The ground-state spin of spins 5/2 on a trivalent cage of 4 quadrilaterals, 4 pentagons and 2 hexagons

All 16 sites have spin s = 5/2. H = Σ J Sᵢ·Sⱼ over 24 bonds:
J = 1 on the path 1–2–…–16, 1–6, 1–8, 2–16, 3–14, 4–13, 5–11, 7–10, 9–16, 12–15
Without diagonalizing, which total spin from 0 to 40 has the least energy E(S)? M is the total Sᶻ.

Bounds are rounded outwards (lower ones down, upper ones up). Differences and the percentage come from the printed bounds.

Lieb–Mattis fails on the loop 1–2–16–9–8–1, with its 5 antiferromagnetic bonds. A best collinear state turns 2, 4, 6, 8, 10, 12, 14, 16 down and frustrates 2–16, 5–11, for an energy −150 + 2×12.5 = −125 and |M| = 0.

S(A) sums the spins on the sites A, and a ⊗ b → c gives the sizes of two spins and of their sum. In a coupled state Sᵢ acts as gᵢS(A) (projection theorem), with g = 1 at first. Joining A to B adds the energy K times the product S(A)·S(B), where K = Σ J gᵢgⱼ over the bonds between them:
  Align S(1,3,5) to 15/2: g = 1/3.
  Align S(4,6,8,14) to 10: g = 1/4.
  Align S(7,9,13,15) to 10: g = 1/4.
  Align S(10,12,16) to 15/2: g = 1/3.
  S(10,12,16) with S₁₁, 15/2 ⊗ 5/2 → 5: product (30 − 63.75 − 8.75)/2 = −21.25, K = 2×1×(1/3) = 2/3, energy −85/6; g scales by (63.75 − 21.25)/30 = 17/12 and −5/12.
  S(7,9,13,15) with S(10,11,12,16), 10 ⊗ 5 → 5: product (30 − 110 − 30)/2 = −55, K = 6×1×(1/4)×(17/36) = 17/24, energy −935/24; g scales by (110 − 55)/30 = 11/6 and −5/6.
  S(4,6,8,14) with S(7,9…13,15,16), 10 ⊗ 5 → 5: product (30 − 110 − 30)/2 = −55, K = 6×1×(1/4)×(11/24) = 0.6875, energy −37.8125; g scales by (110 − 55)/30 = 11/6 and −5/6.
  S₂ with S(4,6…16), 5/2 ⊗ 5 → 15/2: product (63.75 − 8.75 − 30)/2 = 12.5, K = 1×(425/1296) = 425/1296, energy 10625/2592; g scales by (8.75 + 12.5)/63.75 = 1/3 and 2/3.
  S(1,3,5) with S(2,4,6…16), 15/2 ⊗ 15/2 → 0: product (0 − 63.75 − 63.75)/2 = −63.75, K = 2×1×(1/3)×(1/3) + 6×1×(11/36)×(1/3) + 1×(−125/648)×(1/3) = 1495/1944, energy −127075/2592.
So min E ≤ −85/6 − 935/24 − 37.8125 + 10625/2592 − 127075/2592 = −11005/81, with S = 0. A matrix-product state certifies E(0) ≤ −146.53. Any sector with a lower bound above that is out.

Split H − 6M into solvable pieces, whose minima add up to a lower bound. M′ is a piece's own M:
  S₁·S₂ − 2M′ is least at 5/2 ⊗ 5/2 → 1: −7.75 − 2×1 = −9.75; likewise S₂·S₃, S₄·S₅, S₅·S₆, S₉·S₁₆, S₁₀·S₁₁, S₁₁·S₁₂ and S₁₅·S₁₆
  0.5 S₁·S₆ − M′ is least at 5/2 ⊗ 5/2 → 1: 0.5×(−7.75) − 1×1 = −4.875; likewise S₃·S₄, S₉·S₁₀ and S₁₂·S₁₅
  0.5 S₁·S₈ − M′ is least at 5/2 ⊗ 5/2 → 1: 0.5×(−7.75) − 1×1 = −4.875; likewise S₃·S₁₄, S₄·S₁₃, S₆·S₇, S₇·S₁₀, S₈·S₉, S₁₂·S₁₃ and S₁₄·S₁₅
  S₂·S₁₆ − 2M′ is least at 5/2 ⊗ 5/2 → 1: −7.75 − 2×1 = −9.75; likewise S₅·S₁₁
  0.5 S(1,7)·S(6,8) − 2M′ is least at 5 ⊗ 5 → 3: 0.5×(−24) − 2×3 = −18; likewise S(3,13)·S(4,14), S(7,9)·S(8,10) and S(12,14)·S(13,15)
Bonds in several pieces get their full J: 2×0.5 = 1 on 1–6, 1–8, 7–8 (and bonds equivalent by symmetry). The pieces' fields total 2×2 + 2×1 = 6 on 1, 3, 4, 6…10, 12, 13, 14, 15; 3×2 = 6 on 2, 5, 11, 16. The sum is −8×9.75 − 4×4.875 − 8×4.875 − 2×9.75 − 4×18 = −228, so at M = S, E(S) ≥ −228 + 6S. That reaches −146.53 at S ≈ 13.58, and excludes S ≥ 14.

A moment bound minimizes ⟨H⟩ requiring only ⟨O†O⟩ ≥ 0 for spin polynomials O of a given degree (at degree 3, scalars and vectors on connected sites), and that S² acts as S(S+1) in the moments used. Optimality adds two facts about a sector's lowest state: ⟨[H, Sᵢ·Sⱼ×Sₖ]⟩ = 0, and ⟨[O, [H, O]]⟩ ≥ 0 for O = Σ c Sᵢ·Sⱼ. Certified bounds on E(S) (costs are for S = 0), with a dash where one wasn't run:
S | multiplets | degree 1 (23 moments, <0.1 s) ≥ | degree 2 (1021, 3 s) ≥ | + optimality (1021, 4 s) ≥ | + degree 3 (3451, 23 s) ≥ | trial ≤
0 | 1.7×10⁹ | −182.67 | −148.33 | −147.86 | −146.99 | −146.53
1 | 4.9×10⁹ | −182.33 | −147.99 | −147.51 | −146.65 | −146.07
2 | 7.9×10⁹ | −181.63 | −147.28 | −146.81 | −145.94 | –
3 | 1.0×10¹⁰ | −180.58 | −146.22 | – | – | –
4 | 1.2×10¹⁰ | −179.19 | −144.80 | – | – | –
5 | 1.4×10¹⁰ | −177.45 | −143.02 | – | – | –
6 | 1.4×10¹⁰ | −175.36 | −140.87 | – | – | –
7 | 1.4×10¹⁰ | −172.92 | −138.36 | – | – | –
8 | 1.4×10¹⁰ | −170.13 | −135.49 | – | – | –
9 | 1.3×10¹⁰ | −166.99 | −132.24 | – | – | –
10 | 1.1×10¹⁰ | −163.50 | −128.63 | – | – | –
11 | 1.0×10¹⁰ | −159.67 | −124.65 | – | – | –
12 | 8.5×10⁹ | −155.49 | −120.30 | – | – | –
13 | 7.0×10⁹ | −150.95 | −115.58 | – | – | –
The spins not listed are already excluded.

Degree 1 removes none; degree 2 removes S = 3 to 13; optimality removes none; degree 3 removes S = 2. E(0) is enclosed to 0.46 (0.31% of 146.53). The bounds don't decide between S = 0 and 1. The trial energy for S = 1 is 0.46 above that for 0, and E(1) is enclosed to 0.58.

Uncertified, symmetrized ⟨Sᵢ·Sⱼ⟩ at S = 0 in the last relaxation (trial state in brackets), for one bond of each symmetry class: −6.25 (−6.21) on 1–2, −6.93 (−6.93) on 1–6, −6.11 (−6.11) on 1–8, −3.13 (−3.04) on 2–16, −7.07 (−7.06) on 7–8.